Bottom of the lowest band, from local energies, in an oblique lattice with plane group p2

A particle in the infinite continuum has H = −∇² + V, where

V = −1.5 C₁ + C₂ − 1.5 C₃
C₁ = cos x
C₂ = cos y
C₃ = cos(x − y)

The coordinates are the phases bᵢ·r of the cell's reciprocal basis, so ∇² = ∂x² + 0.5∂x∂y + 1.25∂y², with energies in units of ħ²b₁²/2m. Reciprocal vectors G = (h, j) have integer entries, and |G|² = h² + 0.5hj + 1.25j². Bound the least energy E₀, which is measured from V's mean.

Bounds are rounded outwards (lower ones down, upper ones up). Percentages come from the printed numbers.

Term by term V ≥ −(1.5×1 + 1×1 + 1.5×1) = −4, and subdividing the cell proves V ≥ v = −2.13. To improve on E₀ ≥ −2.13, write H = (∇ + ∇S)†·(∇ + ∇S) + ε, with S real and periodic. Here ε = V + ∇²S − |∇S|² is the local energy of exp(−S). The first term is nonnegative and annihilates exp(−S), so min ε ≤ E₀ ≤ max ε (Barta).

Build S from C₁, C₂ and C₃. Each symmetrized wave C below has −∇²C = tC, so its coefficient in ∇Cᵢ·∇Cⱼ is that in CᵢCⱼ times (tᵢ + tⱼ − t)/2.

wave | t | size at most
C₁ | 1 | 1
C₂ | 1.25 | 1
C₃ | 1.75 | 1
C₄ = cos(x + y) | 2.75 | 1
C₅ = cos 2x | 4 | 1
C₆ = cos(2x − y) | 4.25 | 1
C₇ = cos(x − 2y) | 5 | 1
C₈ = cos 2y | 5 | 1
C₉ = cos(2x − 2y) | 7 | 1

C₁² = 1/2 + (1/2) C₅, so |∇C₁|² = 1/2 − (1/2) C₅
C₁C₂ = (1/2) C₃ + (1/2) C₄, so ∇C₁·∇C₂ = (1/8) C₃ − (1/8) C₄
C₁C₃ = (1/2) C₂ + (1/2) C₆, so ∇C₁·∇C₃ = (3/8) C₂ − (3/8) C₆
C₂² = 1/2 + (1/2) C₈, so |∇C₂|² = 5/8 − (5/8) C₈
C₂C₃ = (1/2) C₁ + (1/2) C₇, so ∇C₂·∇C₃ = (1/2) C₁ − (1/2) C₇
C₃² = 1/2 + (1/2) C₉, so |∇C₃|² = 7/8 − (7/8) C₉

For S = s₁C₁ + s₂C₂ + s₃C₃, ε has mean −0.5 s₁² − 0.625 s₂² − 0.875 s₃², and its terms include C₁ times −1.5 − s₁ − s₂s₃, C₂ times 1 − 1.25 s₂ − 0.75 s₁s₃ and C₃ times −1.5 − 1.75 s₃ − 0.25 s₁s₂.

The coefficients −1.5, 0.8 and −6/7 would make ∇²S cancel V. Tuned for a term-by-term estimate, S = −0.5 C₁ + 0.5 C₂ − 0.5 C₃ gives
ε = −0.5 − 0.75 C₁ + 0.1875 C₂ − 0.5625 C₃ − 0.0625 C₄ + 0.125 C₅ + 0.1875 C₆ − 0.25 C₇ + 0.15625 C₈ + 0.21875 C₉.
The waves add up to at most 2.5000 in size, so E₀ ≥ −3.000, which is no better than v.

Tuned for the true minimum, S = −0.61 C₁ + 0.32 C₂ − 0.48 C₃ gives
ε = −0.45165 − 0.7364 C₁ + 0.3804 C₂ − 0.6112 C₃ − 0.0488 C₄ + 0.18605 C₅ + 0.2196 C₆ − 0.1536 C₇ + 0.064 C₈ + 0.2016 C₉.
At (0, π/2), ε ≈ −1.114, and subdivision proves −1.146 ≤ ε ≤ 2.16 everywhere.

Since min ε is concave in S, it can be maximized numerically, and then proved by subdivision. The listed waves join S in order of their terms' sizes in the last ε above. The shortfall is measured from the upper end of −0.94591 ≤ E₀ ≤ −0.94590, which Ritz's method and a Schur complement give in 469 fully symmetric functions (the ground state is positive, so it has that symmetry).

waves in S | rounded coefficients of C₁, C₂, C₃ | E₀ ≥ | relative shortfall | time
C₁, C₂ and C₃ | −0.62, 0.31, −0.49 | −1.144 | 21% | 23 ms
+ C₆, C₉ | −0.62, 0.37, −0.58 | −1.091 | 15% | 63 ms
+ C₄, C₅, C₇, C₈ | −0.80, 0.33, −0.58 | −0.998 | 5.5% | 70 ms
+ 9 more from the previous row's ε | −0.88, 0.33, −0.62 | −0.963 | 1.8% | 0.2 s
+ 18 more from the previous row's ε | −0.93, 0.34, −0.64 | −0.9483 | 0.25% | 1.4 s

Add one wave to C₁, C₂ and C₃ and optimize again. C₄ with a rounded coefficient of 0.023 gives E₀ ≥ −1.109 (removing 18% of the shortfall), C₅ with 0.019 gives −1.127 (8.6%) and C₉ with 0.011 gives −1.115 (15%). C₆, C₇ and C₈ each remove little or nothing.

Second-order perturbation theory gives −1.5²×(1/2)/1 − 1²×(1/2)/1.25 − 1.5²×(1/2)/1.75 ≈ −2.168, which is provably too low, by about 129% of |E₀|.